The Hartree–Fock weight in HPCl⁻, from energy moments

HPCl⁻ lies in the yz plane, with z pointing from P to Cl and H on the +y side. It has P–H = 1.45 Å, P–Cl = 2.25 Å and ∠HPCl = 93°. Ĥ is the Coulomb Hamiltonian of 14 electrons (20 more are frozen) in 9 orbitals: 9a′² 10a′² 11a′² 3a″² 12a′² 13a′² 4a″² of Hartree–Fock (RHF) in aug-cc-pVDZ, and the 2 virtual combinations closest to the STO-3G space. Its rounded integrals define a finite-basis problem, not the continuum one. Energies are in mEh, with totals counted from E(RHF) = −800.846 Eh. The Fock levels are 9a′ −862 (93% on Cl), 10a′ −556 (67% on P), 11a′ −304 (54% on Cl), 3a″ −261 (94% on Cl), 12a′ −259 (85% on Cl), 13a′ −193 (51% on P), 4a″ −71 (92% on P), 14a′ 411 (78% on P) and 15a′ 633 (57% on P). Percentages are uncertified weights of orbitals on atoms and, below, of vectors in excitations i → a of the RHF determinant (only the largest are listed).

ψ is the lowest of 302 ¹A′ states (in Cs), with energy E₀. Bound w = |⟨Φ|ψ⟩|², for the RHF determinant Φ, from its Lanczos coefficients a_k (diagonal) and b_k, which encode its energy moments, and a sharp floor under the second level. Bounds are rounded outwards. Widths are taken from the printed bounds; other table entries, intermediate steps and diagnostics use unrounded values.

As exceptions, (V/D)², the share of the variance and the share of the slack come from the printed numbers.

The second ¹A′ level (87% 13a′ → 14a′), rounded down, is β = 276. A verified Cholesky factorization of Ĥ − β plus a rank-one term proves that only ψ lies below it (this step needs the whole matrix, and is not timed below). So w is Φ's whole weight below 276. These are the heaviest excitations in ψ, each with the norm V and mean energy D of its part of ĤΦ, and the first-order weight (V/D)² (all uncertified):
excitation | coupling V | energy D | (V/D)² | weight in ψ
11a′ 13a′ → 15a′² | 68 | 1439 | 0.0022 | 0.0036
13a′² → 15a′² | 58 | 1251 | 0.0021 | 0.0027
12a′ 13a′ → 14a′² | 32 | 798 | 0.0016 | 0.0016
13a′² → 14a′² | 34 | 691 | 0.0024 | 0.0016
11a′² → 15a′² | 49 | 1531 | 0.0010 | 0.0015

Their V² make up 36% of the variance, b₁² = 186.90². With a₁ = 0, Cantelli's inequality gives w ≥ 276²/(276² + 186.90²) ≈ 0.685. Next, a₂ = 1296.33, so the Ritz values are 648.165 ∓ √(648.165² + 186.90²) = −26.41 and 1322.74. As E₀ is below the first, averaging (Ĥ − 1322.74)² in Φ gives w ≤ (186.90² + 1322.74²)/1349.15² ≈ 0.981 (Gauss). For the other side, the pivots of the Lanczos matrix minus β start from d₁ = −276, with d₂ = 1296.33 − 276 + 186.90²/276 = 1146.9. Closing the chain with a* = β + b₂²/d₂ = 276 + 413.69²/1146.9 = 425.2 makes β an eigenvalue, with the levels −36.3, 276 and 1481.9 (Gauss–Radau) and the lowest eigenvector (1, −0.1943, 0.1742). No spectrum with these moments has less weight below β (Chebyshev–Markov–Stieltjes), so w ≥ 1/(1 + 0.1943² + 0.1742²) ≈ 0.936.

Repeating this for 9 steps (1 ms to find a_k and b_k), the lowest levels also enclose E₀ (Lehmann, Ritz). The last column uses the uncertified w = 0.97447:
k | a_k | b_k | d_k | a* | E₀ ≥ | E₀ ≤ | w ≥ | w ≤ | width/(1 − w)
1 | 0 | 187 | −276 | 149 | −126.6 | 0 | 0.685 | 1 | 12
2 | 1296 | 414 | 1147 | 425 | −36.4 | −26.4 | 0.936 | 0.981 | 1.8
3 | 1836 | 738 | 1410 | 662 | −30.0 | −28.3 | 0.9674 | 0.9765 | 0.36
4 | 2165 | 1122 | 1503 | 1114 | −29.11 | −28.65 | 0.9723 | 0.9755 | 0.13
5 | 2472 | 1033 | 1358 | 1062 | −28.91 | −28.77 | 0.9737 | 0.9749 | 0.047
6 | 2481 | 1418 | 1419 | 1694 | −28.862 | −28.807 | 0.97412 | 0.97464 | 0.020
7 | 3861 | 1491 | 2167 | 1302 | −28.839 | −28.819 | 0.97434 | 0.97455 | 0.0082
8 | 2842 | 1217 | 1540 | 1238 | −28.8310 | −28.8248 | 0.974424 | 0.974500 | 0.0030
9 | 2636 | 1075 | 1397 | 1104 | −28.8285 | −28.8265 | 0.974455 | 0.974482 | 0.0011

At k = 3, 78% of the slack is in the lower bound, whose spectrum puts 0.012 at 276. The true second level has 1.0×10⁻⁶, and the heaviest excited levels have 0.0017 at 882 (20% 9a′ → 14a′), 0.0028 at 1094 (27% 13a′² → 15a′²) and 0.0028 at 1143 (19% 10a′ 11a′ → 14a′²), uncertified. Lowering β to 124 or 32 would leave w ≥ 0.948 or 0.840. Knowing E₀ = −28.83 would give Eckart's w ≥ 276/304.83 ≈ 0.905, and Gordon's w ≤ 1/(1 + (28.83/186.90)²) ≈ 0.977, and then [0.9692, 0.9751] at k = 2, [0.9735, 0.9747] at k = 3 and [0.97419, 0.97454] at k = 4.

Varying P–Cl, with new orbitals each time:
P–Cl | b₁ | a₂ | b₂ | β | w ≥ (Cantelli) | w at k = 2 | w later | heaviest excitation
2.00 Å | 188 | 1408 | 449 | 354 | 0.779 | [0.952, 0.984] | [0.9774, 0.9790] at k = 4 | 0.31% 11a′ 13a′ → 15a′²
2.25 Å | 187 | 1296 | 414 | 276 | 0.685 | [0.936, 0.981] | [0.9723, 0.9755] at k = 4 | 0.36% 11a′ 13a′ → 15a′²
2.60 Å | 182 | 1221 | 393 | 215 | 0.582 | [0.916, 0.980] | [0.9699, 0.9724] at k = 5 | 0.39% 11a′² → 15a′²
3.00 Å | 177 | 1189 | 378 | 162 | 0.456 | [0.890, 0.980] | [0.9688, 0.9724] at k = 5 | 0.73% 11a′² → 15a′²
3.60 Å | 175 | 1165 | 376 | 120 | 0.320 | [0.843, 0.979] | [0.9673, 0.9702] at k = 6 | 0.82% 11a′² → 15a′²